13 repelling beads joined by 16 springs

Classical beads a to m move in three dimensions. Each of the springs ab, bc, bg, cd, ck, de, dj, ef, eg, gh, gl, hi, hj, jk, kl, lm has the energy r²/2, and each of the 78 pairs of beads adds 1/r, r being their distance. Springs can cross. Enclose the lowest energy E₀.

Bounds are rounded outwards (lower ones down, upper ones up), the best c down, and energies in other dimensions up. Unless stated otherwise, gaps come from the printed bounds.

For any w > 0, 1/r ≥ m(w) − wr²/2 with m = (3/2)w^(1/3), and equality at w = 1/r³. Giving each pair a weight w leaves Σ m(w) plus a quadratic form in the positions, with the matrix Ω = L − L(w), where L is the springs' graph Laplacian and L(w) that of the weights. So Ω ⪰ 0 proves E₀ ≥ Σ m(w).

Equal weights. The degrees are 1, 3, 3, 3, 3, 1, 4, 3, 1, 3, 3, 3, 1, and det(λ − L) = λ(λ − 1)(λ − 3)(λ² − 6λ + 3)(λ² − 8λ + 13)(λ³ − 7λ² + 13λ − 5)². Its lowest nonzero root, 0.5188, must cover the eigenvalue 13w of L(w), so w = 0.0399 (rounded down) and E₀ ≥ 39.98.

Paths. There are 16, 28, 24, 10 pairs at graph distances D = 1, 2, 3, 4. Try w = c/D³. By Cauchy–Schwarz a pair's r² is at most D times the sum of r² along a shortest path, so it loads each spring there by c/D², shared equally among such paths. The loads, divided by c, are
bg eg gh gl: 1 + 5/4 + (20/3)/9 + (11/3)/16 = 3.2199
bc de hj kl: 1 + 4/4 + 3/9 + 1/16 = 2.3958
ab ef hi lm: 1 + 2/4 + 5/9 + 4/16 = 2.3056
cd ck dj jk: 1 + 3/4 + (10/3)/9 + (4/3)/16 = 2.2037
Loads up to 1 keep Ω ⪰ 0, so c ≈ 0.3106. The unrounded c gives m ≈ 1.0158, 0.5079, 0.3386, 0.2540 and E₀ ≥ 41.14. Testing Ω directly allows c = 0.4614, for 46.94.

Free weights. E is convex in the Gram matrix of the beads, so its minimum in 12 dimensions is easy to find, and its unrounded distances give the best w, here rounded down.
pairs | D | r | w | m | r in 3D
ab ef hi lm | 1 | 1.339 | 0.416 | 1.1198 | 1.34
bc de hj kl | 1 | 1.379 | 0.381 | 1.0874 | 1.37
bg eg gh gl | 1 | 1.640 | 0.226 | 0.9137 | 1.65
cd ck dj jk | 1 | 1.344 | 0.411 | 1.1152 | 1.34
ac df ij km | 2 | 2.526 | 0.062 | 0.5937 | 2.51
ag fg gi gm | 2 | 2.888 | 0.0415 | 0.5193 | 2.90
bd bk ce cl dh ej hk jl | 2 | 2.246 | 0.0882 | 0.6677 | 2.22
be bl eh hl | 2 | 2.426 | 0.07 | 0.6182 | 2.28
bh el | 2 | 2.969 | 0.0381 | 0.5047 | 3.23
cg dg gj gk | 2 | 1.787 | 0.175 | 0.8390 | 1.80
cj dk | 2 | 1.839 | 0.16 | 0.8143 | 1.90
ad ak cf cm di fj ik jm | 3 | 3.468 | 0.0239 | 0.4321 | 3.44
ae al bf bm ei fh hm il | 3 | 3.534 | 0.0226 | 0.4241 | 3.34
ah bi em fl | 3 | 4.175 | 0.0137 | 0.3589 | 4.53
bj ch dl ek | 3 | 2.713 | 0.05 | 0.5526 | 2.83
af am fi im | 4 | 4.414 | 0.0116 | 0.3396 | 4.10
ai fm | 4 | 5.267 | 0.00684 | 0.2847 | 5.80
aj ci dm fk | 4 | 4.008 | 0.0155 | 0.3740 | 4.16
Ω has the diagonal 0.328, 1.514, 1.11, 1.11, 1.514, 0.328, 2.23, 1.514, 0.328, 1.11, 1.11, 1.514, 0.328, and exact elimination finds only the positive pivots 0.328, 0.475, 0.553, 0.701, 1.08, 0.02, 0.225, 0.699, 0.005, 0.02, 0.01, 0.007. So E₀ ≥ 49.124. Weights of 14 digits (0.02 s) give 49.151, and with the best of 150 descents in 3D,
49.151 ≤ E₀ ≤ 49.217.

Relative to the upper bound, the gap is 19% with equal weights, 16% with paths, 4.6% with the best c and 0.13% with free weights. The relaxed optimum spans 4 dimensions (numerically), with Σx² = 20.0, 20.0, 7.21, 5.60 along its principal axes. The trial has Σx² = 23.9, 23.9, 5.79. Of the gap, from unrounded values, 9.1% is the quadratic form Ω, and the tangents lose 90.9%, led by the rows of ae (16.0%), ah (15.7%) and be (13.5%). The best energies found in 1D (71.565) and in 2D (51.185) obey the same bound.